An image state above a dielectric film in a pressing field

A film of thickness d = 5 and permittivity 11/9 lies on a metal, so v = 0.025/z + 0.2475Σ (−0.1)ⁿ⁻¹/(z + 5n) over n ≥ 1. In atomic units H = −½ d²/dz² + V on the continuum z > 0, with a hard wall at 0 and V = −v + 0.0002z. Enclose E, the lowest level.

Bounds are rounded outwards (lower ones down, upper ones up), and coefficients so as to raise the parabola. Gaps and percentages come from the printed numbers.

Near 0, v ≈ 0.025/z + 0.04718, and far out v ≈ 0.25/z − (45/44)/z². Since V ≥ −0.25/z, the Coulomb level with no nodes, n = 1, gives E ≥ −0.25²/(2·1²) = −1/32. V is concave in z², so it lies below the parabola −0.01902 + 0.00004108z² that touches at z = 13. Its frequency is ω = √0.00008216, so E ≤ −0.01902 + 1.5ω ≤ −0.00542.

The positive function ψ = z (z + 8.5)^(1.36) exp(−0.195z) has
  Hψ/ψ = V − 0.0190125 + 0.035/z + 0.4252/(z + 8.5) − 0.2448/(z + 8.5)².
Interval arithmetic shows that this exceeds −0.0092 everywhere, so by Barta's theorem E does too.
Some values, each from the unrounded v:
z | z·v | V | parabola | Hψ/ψ
0.3 | 0.0383 | −0.128 | −0.0190 | 0.0151
1 | 0.0641 | −0.0639 | −0.0190 | −0.00591
3 | 0.112 | −0.0369 | −0.0187 | −0.00912
6 | 0.151 | −0.0240 | −0.0175 | −0.00905
9 | 0.173 | −0.0174 | −0.0157 | −0.00907
10 | 0.179 | −0.0159 | −0.0149 | −0.00910
20 | 0.208 | −0.00639 | −0.00259 | −0.00903
30 | 0.220 | −0.00134 | 0.0180 | −0.00830
60 | 0.234 | 0.00810 | 0.129 | −0.00417

Temple's E ≥ ⟨H⟩ − variance/(ρ − ⟨H⟩) needs a floor ρ under all but one level. Counting nodes in a staircase below V gives ρ = 0.0017. The trial φ = z (1 + 0.155z)exp(−0.18z) has Hφ = z (0.035725 − 0.002511z)exp(−0.18z) + (V + 0.025/z)φ, so ⟨H⟩ ≈ 0.00726 − 0.01864 + 0.00234 = −0.00904, the first term being kinetic, with variance 1.24e-7. Subtracting 1.24e-7/0.0107 gives E ≥ −0.00906.

Lehmann's and Ritz's bounds from z (1 + (α − 0.025)z)exp(−αz), with a geometric sequence of α chosen afresh in each row. The moments (uncertified) are Ritz's, and the variance is that of the mixture with the highest Temple bound. Gaps are relative to the last ⟨v⟩.
functions | first α | ratio | ⟨z⟩ | ⟨v⟩ | variance | lower | upper | gap/⟨v⟩ | seconds, given the α
1 | 0.18 | – | 11.7 | 0.0186 | 1.2e-7 | −0.009054 | −0.009041 | 6.9e-4 | 0.009
2 | 0.12 | 1.5 | 11.4 | 0.0190 | 7.9e-8 | −0.0090533 | −0.0090518 | 7.9e-5 | 0.1
3 | 0.2 | 1.2 | 11.4 | 0.0189 | 1.2e-8 | −0.00905255 | −0.00905219 | 1.9e-5 | 0.01
5 | 0.08 | 1.5 | 11.4 | 0.0189 | 1.5e-9 | −0.009052565 | −0.009052495 | 3.7e-6 | 0.02
8 | 0.1 | 1.2 | 11.4 | 0.0189 | 2.1e-11 | −0.0090525271 | −0.0090525253 | 9.5e-8 | 0.02

So −0.0090525271 ≤ E ≤ −0.0090525253. Half of the variance comes from z < 27 with one function, and from z < 23 with 8. Relative to ⟨v⟩, the earlier lower bounds fall short of the best upper one by 117% (Coulomb) and 0.78% (Barta).

Some low levels:
level | parabola | lower | upper
1 | −0.00542 | −0.009053 | −0.009052
2 | 0.00545 | 0.001883 | 0.001884
3 | 0.011356 | 0.007881 | 0.007882
4 | 0.015912 | 0.012438 | 0.012441